Conditions for an energy difference from 2-RDM bounds: two C–N π bonds and one lone pair of the thiocyanate ion

The thiocyanate ion (CNS⁻, SMILES N#C[S-]). It lies along z. Bond lengths in Å: N–C 1.16. We keep 6 electrons in 5 delocalized RHF/6-31G* orbitals, named by their main parts, and freeze the other 24. Filled in the mean field: 1 = πy(N–C) + py(S), 2 = πx(N–C), 3 = πy(N–C) − py(S). Empty: 4 = πx*(N–C), 5 = πy*(N–C).

H = Σ h_pq E_pq + ½ Σ (pq|rs)(E_pq E_rs − δ_qr E_ps), where E_pq = a_p†a_q + b_p†b_q, and a and b annihilate up and down electrons. Our bounds are for this finite model, defined by these rounded integrals, with h_pq = h_qp, (pq|rs) = (qp|rs) = (rs|pq) and all others zero. All energies are in millihartree.
h11 = −2110, h22 = −2204, h33 = −1599, h44 = −1793, h55 = −1782, h13 = −245, h15 = 56, h24 = −30, h35 = −167
(11|11) = 431, (11|22) = 430, (11|33) = 319, (11|44) = 431, (11|55) = 462, (22|22) = 533, (22|33) = 287, (22|44) = 507, (22|55) = 471, (33|33) = 365, (33|44) = 306, (33|55) = 320, (44|44) = 525, (44|55) = 484, (55|55) = 525
(12|12) = 17, (13|13) = 95, (14|14) = 12, (15|15) = 114, (23|23) = 6, (24|24) = 141, (25|25) = 14, (34|34) = 5, (35|35) = 60, (45|45) = 20
(11|13) = 70, (11|15) = −21, (11|35) = 40, (22|13) = 109, (22|15) = 7, (22|24) = 44, (22|35) = 71, (33|13) = −34, (33|15) = 9, (33|24) = −5, (33|35) = −22, (44|13) = 81, (44|15) = −20, (44|24) = 3, (44|35) = 51, (55|13) = 91, (55|15) = −25, (55|24) = 5, (55|35) = 57
(12|14) = −1, (12|23) = 9, (12|25) = 1, (12|34) = 4, (12|45) = 16, (13|15) = 30, (13|24) = 49, (13|35) = 66, (14|23) = 3, (14|25) = 13, (14|34) = 4, (14|45) = −2, (15|24) = 98, (15|35) = 47, (23|25) = 4, (23|34) = 3, (23|45) = 8, (24|35) = 57, (25|34) = 6, (25|45) = −1, (34|45) = 3

Let Δ be the energy of the lowest doublet with 5 electrons less that of the lowest singlet with 6, which is an ionization energy within these orbitals. The difference of two lower bounds only estimates Δ. A rigorous window takes each lower bound against the other state's upper bound, so its width is the sum of the two gaps. Which conditions narrow it? The variational 2-RDM (two-electron reduced density matrix) lower bound, or bootstrap, is a semidefinite program. Its unknowns are the one- and two-body moments (expectation values), and it minimizes ⟨H⟩ under conditions that the true state meets. The moments that it finds, the minimizer, need not be those of any state. They can be taken real, and averaged over spin rotations and the changes of orbitals' signs that leave H unchanged. For an open shell, averaging over rotations makes the program smaller but the bound weaker. We start with the sum rules ⟨N⟩ = 6, ⟨E_pq N⟩ = 6⟨E_pq⟩ and ⟨S²⟩ = 0 for the singlet, or ⟨N⟩ = 5, ⟨E_pq N⟩ = 5⟨E_pq⟩ and ⟨S²⟩ = ¾ for the doublet, and with ⟨O†O⟩ ≥ 0 for every O that removes two electrons (the P condition), adds two (Q) or moves one (G). At each step we try further conditions, going on to larger ones, up to a limit, if none gains much. We shortlist them by their results, and from that list keep for both states the cheapest that narrows the window at least nine tenths as much as the best. Where a cost differs between the states we give the larger.

For orbital 1, say, α1 = a1†a1, β1 = b1†b1, α1′ = 1 − α1, n1 = E11, m1 = 2 − n1, q1 = n1 − 1, S1 is its spin, and z1, s1 and d1 project on zero, single and double occupation. Numbers are computed in floating point unless they are called proved. Proved bounds are rounded outwards. Unproved energies and gains can be off by 1 in their last digit, as we round them so that they add up. Working uses the printed numbers, an expectation value given without working uses the unrounded moments, and a 0 may be a small number rounded.

The upper bounds come from trial states. Their main configurations are given as the number of electrons in each orbital, with their weights rounded down.
With 6 electrons, the lowest singlet eigenvector is at −6656.020, with 22200 94.7%, 11211 1.4%, 20220 1.4%, 02202 0.82%, 21111 0.60%, 12102 0.42%.
With 5 electrons, the lowest doublet eigenvector is at −6543.545, with 22100 92.5%, 12101 1.7%, 11111 1.5%, 20120 1.5%, 02102 1.0%, 12200 0.28%.
They put Δ at 112.475.

Step 1. P, Q and G leave gaps of 2.064 and 8.684. So the difference of the two lower bounds has an error of −6.620, and the window on Δ has width 10.748.

We look at the singlet. We show a few of the moments, rounded, in units of 10⁻⁴. We mostly pick ones that differ a lot from the trial state's, or that a test below depends on.
moment | meaning | trial state | minimizer
n4 | electrons in πx*(N–C) | 518 | 564
z2 | πx(N–C) empty | 154 | 166
S1·S2 | spin correlation of orbital 1 and πx(N–C) | −43 | −58
S2·S5 | spin correlation of πx(N–C) and πy*(N–C) | 41 | 56
S4·S5 | spin correlation of πx*(N–C) and πy*(N–C) | −59 | −77
E42² | a pair from πx(N–C) to πx*(N–C) | −2387 | −2509
E51E42 | electrons from orbital 1 to πy*(N–C) and from πx(N–C) to πx*(N–C) | −2300 | −2448
Against the trial state, the minimizer changes the terms of H that move no electrons by +4.43. Among the others, it saves most on moving two electrons from orbital 1 and πx(N–C) to πx*(N–C) and πy*(N–C) (−3.02), then a pair from πx(N–C) to πx*(N–C) (−1.71), then two electrons from πx(N–C) and orbital 3 to πx*(N–C) and πy*(N–C) (−1.05).

To find the numbered tests, we scan thousands of simple inequalities at the minimizer, and pick a few that it breaks, favouring short ones with a large estimated gain.

(1) W = 3 S2·S4 − 5 S2·S5 vanishes unless πx(N–C) has an unpaired electron. If only orbital 4 has one too, W ≥ −9/4, and if only 5 has, W ≥ −5/4. If both have, W is −½ in the quartet and −3 or 4 in the doublets. So W ≥ −3 s2.
⟨3 s2 + 3 S2·S4 − 5 S2·S5⟩ = 3(226) + 3(−148) − 5(56) = −46, which is impossible. The trial state gives 5.3.

We look at the doublet.
moment | meaning | trial state | minimizer
d5 | πy*(N–C) doubly occupied | 140 | 282
m1n5 | holes in orbital 1 times electrons in πy*(N–C) | 870 | 1252
S2·S3 | spin correlation of πx(N–C) and orbital 3 | 0 | 132
S3·S4 | spin correlation of orbital 3 and πx*(N–C) | −6 | 120
E51 | an electron from orbital 1 to πy*(N–C) | −528 | −602
Against the trial state, the minimizer changes the terms of H that move no electrons by +9.89. Among the others, it saves most on moving an electron from orbital 1 to πy*(N–C) (−8.76), then two electrons from orbital 1 and πx(N–C) to πx*(N–C) and πy*(N–C) (−6.65), then a pair from orbital 1 to πy*(N–C) (−5.45).

(2) The spin of orbital 3 can couple to πy*(N–C) only while that holds one electron, and S3·S5 is −¾ in a singlet and ¼ in a triplet. So S3·S5 ≥ −¾ s5.
⟨¾ s5 + S3·S5⟩ = ¾(131) + (−272) ≈ −174, which is impossible. The trial state gives 159.

(3) An odd number of electrons in orbitals 1, 3 and 5 leaves a net spin. With Y = m1 − q3 − n5 and T = S1 + S3 + S5, Y + 2Tz is odd, so its square is at least 1, and averaging over rotations gives 3Y² + 4T² ≥ 3.
⟨Y²⟩ = ⟨1 + m1 + n5 + 2 z1 − s3 + 2 d5 − 2 m1q3 − 2 m1n5 + 2 q3n5⟩ = 10000 + 760 + 695 + 2(274) − 9879 + 2(282) − 2(55) − 2(1252) + 2(−30) = 14
⟨T²⟩ = ⟨¾ s1 + ¾ s3 + ¾ s5 + 2 S1·S3 + 2 S1·S5 + 2 S3·S5⟩ = ¾(212) + ¾(9879) + ¾(131) + 2(−56) + 2(−74) + 2(−272) = 6862.5
⟨3Y² + 4T² − 3⟩ = 3(14) + 4(6862.5) − 30000 = −2508, which is impossible. The trial state gives 220.

Erdahl's T1 condition is ⟨O†O + OO†⟩ ≥ 0 for any sum O of products of three annihilators. The three-body terms cancel. T2 is like T1, but for products of a creator followed by two annihilators. Braces limit O to some orbitals. Three sets in braces give the orbitals for each of O's three factors. Doublet or quartet limits O to that spin. We can ask that a few orbitals have a positive reduced density matrix, with only the electron numbers and spins that the other orbitals can complete. Its higher moments are new unknowns, shared with any other condition on those orbitals.
A condition's cost is its number of Lagrange multipliers: one for an equation or inequality, and r(r + 1)/2 for each spin block with r rows, which makes 1000 for P, Q and G. Its gain is the rise in the bound when we add it and solve again.
To search for good orbitals for a type of condition, we estimate the gains of many choices for one state, solve with up to three of the most promising, and list the best for that state. Other candidates may just take the orbitals of a numbered test. In all we solve with 17 conditions, and list 9.
condition | cost | singlet's gain | doublet's gain | error | width
doublet T1 on {2}{4}{1,3} | 10 | 0.003 | 1.366 | −5.257 | 9.379
density matrix of {1,3} | 15 | 0.011 | 0.000 | −6.631 | 10.737
density matrix of {3,5} | 15 | 0.000 | 0.408 | −6.212 | 10.340
(2) for every choice of orbitals | 20 | 0.000 | 0.388 | −6.232 | 10.360
T2 on {3,5} | 39 | 0.000 | 0.390 | −6.230 | 10.358
quartet T2 on {1,3,5} | 45 | 0.004 | 1.903 | −4.721 | 8.841
density matrix of {2,4,5} | 103 | 0.228 | 0.614 | −6.234 | 9.906
density matrix of {1,3,5} | 103 | 0.038 | 3.478 | −3.180 | 7.232
doublet T2 on {2,4}†{1,3}{3,5} | 105 | 0.064 | 2.631 | −4.053 | 8.053
We keep the density matrix of {1,3,5}, and the gaps become 2.026 and 5.206.

Step 2. The doublet has the larger gap.
moment | meaning | trial state | minimizer
z2 | πx(N–C) empty | 173 | 209
m2n4 | holes in πx(N–C) times electrons in πx*(N–C) | 897 | 1049
S1·S2 | spin correlation of orbital 1 and πx(N–C) | −57 | −128
S3·S4 | spin correlation of orbital 3 and πx*(N–C) | −6 | 48
E41E52 | electrons from orbital 1 to πx*(N–C) and from πx(N–C) to πy*(N–C) | 449 | 52

The negative eigenvalues of the whole T1 matrix, over spin orbitals, add up to −1087 in those units, with most weight on products of the orbitals 235 (13%), 134 (11%), 234 (11%) and 124 (10%). Those of T2 add up to −4523, led by 5†24 (5%), 4†24 (5%), 1†24 (5%) and 2†24 (5%).

(4) This tests the spins and occupations of πx(N–C), orbital 3 and πx*(N–C) with the T2 operators u = E14a2, v = E32a4 and w = E34a2, writing (u,v) for ⟨u†v + vu†⟩.
(u,u) = ⟨m2 − ½ m1m2 + ½ m1n4 − ½ m2n4 − 2 S1·S4⟩ = 638 − ½(435) + ½(436) − ½(1049) − 2(81) = −48, which is already impossible
(v,v) = ⟨½ m2 + ½ n4 + ½ m2q3 − ½ m2n4 − ½ q3n4 − 2 S2·S3⟩ = ½(638) + ½(638) + ½(29) − ½(1049) − ½(28) − 2(18) = 78
(w,w) = ⟨½ m2 + ½ n4 + ½ m2q3 − ½ m2n4 − ½ q3n4 − 2 S3·S4⟩ = ½(638) + ½(638) + ½(29) − ½(1049) − ½(28) − 2(48) = 18
(u,v) = ⟨−½ E32E21 − ½ E41E34⟩ = −½(117) − ½(−32) = −42.5
(u,w) = ⟨½ E31m2 + E41E34⟩ = ½(145) + (−32) = 40.5
(v,w) = ⟨−¼ m2 − ¼ n4 − ¼ m2q3 + ¼ m2n4 + ¼ q3n4 + S2·S3 − S2·S4 + S3·S4⟩ = −¼(638) − ¼(638) − ¼(29) + ¼(1049) + ¼(28) + 18 − (−147) + 48 = 156
For O = u + v − w, (O,O) = −48 + 78 + 18 + 2(−42.5) − 2(40.5) − 2(156) = −430, which is impossible. The trial state gives 170. Mixing in 430/600 ≈ 72% of the trial state would repair it, so alone it can close at most that much of the gap.

(5) The spin of πx(N–C) can't pair fully with orbital 1 and πx*(N–C) at once. They have spin j ≤ 1, and its product with a spin ½ is at least −(j + 1)/2. So S2·(S1 + S4) ≥ −s2.
⟨s2 + S1·S2 + S2·S4⟩ = 220 + (−128) + (−147) = −55, which is impossible. The trial state gives 23.2. So alone it can close at most 55/78.2 ≈ 70% of the gap.

We solve with 16 conditions, and list 9.
condition | cost | singlet's gain | doublet's gain | error | width
(4) alone | 1 | 0.000 | 0.107 | −3.073 | 7.125
(5) alone | 1 | 0.000 | 0.055 | −3.125 | 7.177
T2 on {1,3}†{2}{4} | 13 | 0.007 | 0.316 | −2.871 | 6.909
density matrix of {1,4} | 15 | 0.000 | 0.023 | −3.157 | 7.209
T1 on {2}{4}{1,3,5} | 27 | 0.042 | 0.676 | −2.546 | 6.514
doublet T2 on {4,5}†{2}{2,4,5} | 55 | 0.140 | 0.098 | −3.222 | 6.994
density matrix of {1,2,4} | 103 | 0.047 | 0.512 | −2.715 | 6.673
doublet T1 on {1,2}{4,5}{1,2,4} | 105 | 0.140 | 0.777 | −2.543 | 6.315
doublet T2 on {2,4}†{1,3}{3,5} | 105 | 0.056 | 1.188 | −2.048 | 5.988
We keep doublet T2 on {2,4}†{1,3}{3,5}, and the gaps become 1.970 and 4.018.

Step 3. The doublet has the larger gap.
moment | meaning | trial state | minimizer
m2 | holes in πx(N–C) | 565 | 646
m1n5 | holes in orbital 1 times electrons in πy*(N–C) | 870 | 982
m2n4 | holes in πx(N–C) times electrons in πx*(N–C) | 897 | 1035
S2·S3 | spin correlation of πx(N–C) and orbital 3 | 0 | 26
E42² | a pair from πx(N–C) to πx*(N–C) | −2511 | −2720

(6) This tests the amplitude for moving two electrons from πx(N–C) and πx*(N–C) to orbital 1 and πy*(N–C) with the T1 operators u = a2b3a4, v = a1b1a5 and w = a1b2a4.
(u,u) = ⟨α2β3α4 + α2′β3′α4′⟩ = ⟨¼ m2 + ¼ n4 − ¼ m2q3 − ¼ m2n4 + ¼ q3n4 − ⅓ S2·S3 + ⅓ S2·S4 − ⅓ S3·S4⟩ = −8, which is already impossible
(v,v) = ⟨α1β1α5 + α1′β1′α5′⟩ = ⟨½ n5 + z1 − ½ m1n5⟩ = 15
(w,w) = ⟨α1β2α4 + α1′β2′α4′⟩ = ⟨½ n4 + ¼ m1m2 − ¼ m1n4 − ¼ m2n4 − ⅓ S1·S2 + ⅓ S1·S4 − ⅓ S2·S4⟩ = 148
(u,v) = 0
(u,w) = ⟨a2†b3†b2a1⟩ = ⟨−⅙ E31m2 + ⅓ E32E21⟩ = 20
(v,w) = ⟨a5†b1†b2a4⟩ = ⟨⅓ E12E54 + ⅙ E52E14⟩ = −55
For O = 3u − 2v − w, (O,O) = 9(−8) + 4(15) + 148 − 12(0) − 6(20) + 4(−55) = −204, which is impossible. The trial state gives 166. So alone it can close at most 204/370 ≈ 55% of the gap.

(7) This tests the amplitude for moving a pair from πx*(N–C) to πy*(N–C) with the T2 operators u = E52a4, v = E42a5 and w = E45a2.
(u,u) = ⟨n4 − ½ m2n4 + ½ m2n5 − ½ n4n5 − 2 S2·S5⟩ = 11
(v,v) = ⟨n5 + ½ m2n4 − ½ m2n5 − ½ n4n5 − 2 S2·S4⟩ = 1238
(w,w) = ⟨n5 + ½ m2n4 − ½ m2n5 − ½ n4n5 − 2 S4·S5⟩ = 1112
(u,v) = ⟨−½ E54²⟩ = −80
(u,w) = ⟨−½ E54²⟩ = −80
(v,w) = ⟨−½ n5 − ¼ m2n4 + ¼ m2n5 + ¼ n4n5 + S2·S4 − S2·S5 + S4·S5⟩ = −758
For O = 6u + v + w, (O,O) = 36(11) + 1238 + 1112 + 12(−80) + 12(−80) + 2(−758) = −690, which is impossible. The trial state gives 1441. So alone it can close at most 690/2131 ≈ 32% of the gap.

T2′ extends T2 by letting each of its two squares add its own single annihilators, on any of the same orbitals, to O.
We solve with 35 conditions, and list 10. From a long list like this one we also drop some at random, but never the best of all for that state.
condition | cost | singlet's gain | doublet's gain | error | width
(7) alone | 1 | 0.000 | 0.036 | −2.012 | 5.952
(6) alone | 1 | 0.000 | 0.118 | −1.930 | 5.870
(6) with any coefficients | 6 | 0.000 | 0.130 | −1.918 | 5.858
doublet T2 on {1,3,5}†{2}{4} | 21 | 0.006 | 0.072 | −1.982 | 5.910
density matrix of {2,4,5} | 103 | 0.182 | 0.301 | −1.929 | 5.505
doublet T1 on {2}{1,2,3}{1,2,4,5} | 120 | 0.129 | 0.580 | −1.597 | 5.279
density matrices of {2,3,4} and {2,4,5} | 206 | 0.182 | 0.453 | −1.777 | 5.353
T2′ on {3,4,5}†{1,2}{1,2,3} | 640 | 0.098 | 1.699 | −0.447 | 4.191
all of T1 | 875 | 0.466 | 1.718 | −0.796 | 3.804
doublet T2 on {1,2,3,4,5}†{3,4}{2,4,5} | 1540 | 0.192 | 0.596 | −1.644 | 5.200
We keep all of T1, and the gaps become 1.504 and 2.300.

Step 4. The doublet has the larger gap.
moment | meaning | trial state | minimizer
m2 | holes in πx(N–C) | 565 | 625
q3 | excess electrons in orbital 3 | 15 | 39
S4·S5 | spin correlation of πx*(N–C) and πy*(N–C) | −58 | −80
E42E53 | electrons from πx(N–C) to πx*(N–C) and from orbital 3 to πy*(N–C) | −795 | −919
E51E42 | electrons from orbital 1 to πy*(N–C) and from πx(N–C) to πx*(N–C) | −2354 | −2577

We solve with 14 conditions, and list 7.
condition | cost | singlet's gain | doublet's gain | error | width
T2 on {1,2,3} | 423 | 0.000 | 0.000 | −0.796 | 3.804
density matrix of {1,2,4,5} | 750 | 0.363 | 0.481 | −0.678 | 2.960
doublet T2 on {1,2,4,5}†{1,2,4}{2,4,5} | 1596 | 0.001 | 0.005 | −0.792 | 3.798
T2′ on {1,2,3,5} | 2928 | 0.003 | 0.040 | −0.759 | 3.761
T2′ on {1,2,3,4,5}†{3,4,5}{2,3,4,5} | 4120 | 0.795 | 0.467 | −1.124 | 2.542
doublet T2 | 7875 | 0.990 | 0.643 | −1.143 | 2.171
all of T2′ | 10455 | 0.991 | 1.597 | −0.190 | 1.216
We keep all of T2′, and the gaps become 0.513 and 0.703.

For comparison, P, Q and G would leave 1.511 and 2.386 with all of T1 at a cost of 875, or 0.513 and 0.726 with all of T2′ at a cost of 10455.

For the member of the multiplet with Sz = S, which S₊ annihilates, instead of the average over rotations, P, Q and G alone would cost 2795 and leave an energy gap of 2.913 for the doublet.

For the conditions that we kept, the Lagrange multipliers write H as a constant plus terms with nonnegative expectation values (a sum-of-squares certificate, too long to print). Rounding them and the trial states, checking in exact arithmetic and rounding the result outwards proves −6656.534 ≤ E(singlet) ≤ −6656.020 and −6544.249 ≤ E(doublet) ≤ −6543.545.
So 111.771 ≤ Δ ≤ 112.989.